Young-diagram inequalities for the SU(4) ladder with second-neighbour leg bonds

For each n ∈ ℤ, the sites aₙ and bₙ have four states (colours), P swaps two sites, and

H = Σₙ [4 [P(aₙ, aₙ₊₁) + P(bₙ, bₙ₊₁)] + P(aₙ, bₙ) − 4 [P(aₙ, aₙ₊₂) + P(bₙ, bₙ₊₂)]].

Bound the ground-state energy per cell, e, in exact rationals.

Bounds are rounded outwards (lower ones down, upper ones up). The gap and percentages come from the printed bounds.

Averaged over n, let x = ⟨P(aₙ, aₙ₊₁) + P(bₙ, bₙ₊₁)⟩/2, y = ⟨P(aₙ, bₙ)⟩ and z = ⟨P(aₙ, aₙ₊₂) + P(bₙ, bₙ₊₂)⟩/2, so that e = 8x + y − 8z. A block here is two groups of sites, with one coupling inside each and one between them. The sum P(A) of all swaps in a group equals Σ(column − row) over the boxes of its Young diagram, which has at most four rows and is written by row lengths. The swaps across are P(A; B) = P(A ∪ B) − P(A) − P(B), and α⊗β → γ gives the diagrams of A, B and A ∪ B. A block's lowest level, averaged over its images under the lattice's symmetries, is a linear inequality on the means, and a linear program combines these.

Single bonds give x ≥ −1, y ≥ −1 and z ≤ 1, so e ≥ −8 − 1 − 8 = −17.

Blocks of three sites:
- 2P(a₁, a₃; a₂) − P(a₁, a₃) is least for [11]⊗[1] → [111], at 2(−3 + 1) − (−1) = −3, tied with [2]⊗[1] → [21], so 4x − z ≥ −3 (the last optimum had −5).
Then e = 2(4x − z) + y − 6z ≥ −6 − 1 − 6 = −13. An optimal point is x = −1/2, y = −1, z = 1. Such blocks of four, five or six gain nothing in x, y and z alone.

All two-group blocks of up to six among nine consecutive sites (ordered a₁, b₁, a₂, …), with 9 unknowns, stay at −13.

From above, take products of antisymmetrized blocks. A swap is −1 inside one, and between blocks its mean is the chance of equal colours. Periods of 1, 2, 3 and 4 cells were searched.
- Single sites, repeated every two cells: give colour 1 to a₁, b₂ and colour 2 to b₁, a₂. Then x = 0, y = 0 and z = 1, so e ≤ −8.
- Pairs: nothing lower was found.
- Up to four sites: nothing lower was found.

Numerically, weighted clusters of 8 sites certify e ≥ −12.548 (8 s), and a matrix-product state of bond dimension 32 certifies e ≤ −10.382 (15 s). The gap between the rational bounds −13 and −8 is 5.00, about 47% of the best upper bound's depth below the infinite-temperature energy of 0.25.

The matrix-product state has x = −0.354, y = −0.125 and z = 0.928 (uncertified).

With coupling J on the z bonds, e = 8x + y + 2Jz. Other blocks then matter too:
- P(a₁, a₂, b₃, a₄, a₅; a₃) is least for [221]⊗[1] → [2211], at −5 + 2 = −3, tied with [311]⊗[1] → [3111], so 2x + y + 2z ≥ −3.

J | optimal x, y, z | e ≥
−16 to −1 | −1/2, −1, 1 | −5 + 2J
−1 to 0 | −4/5, −1, −1/5 | −37/5 − (2/5)J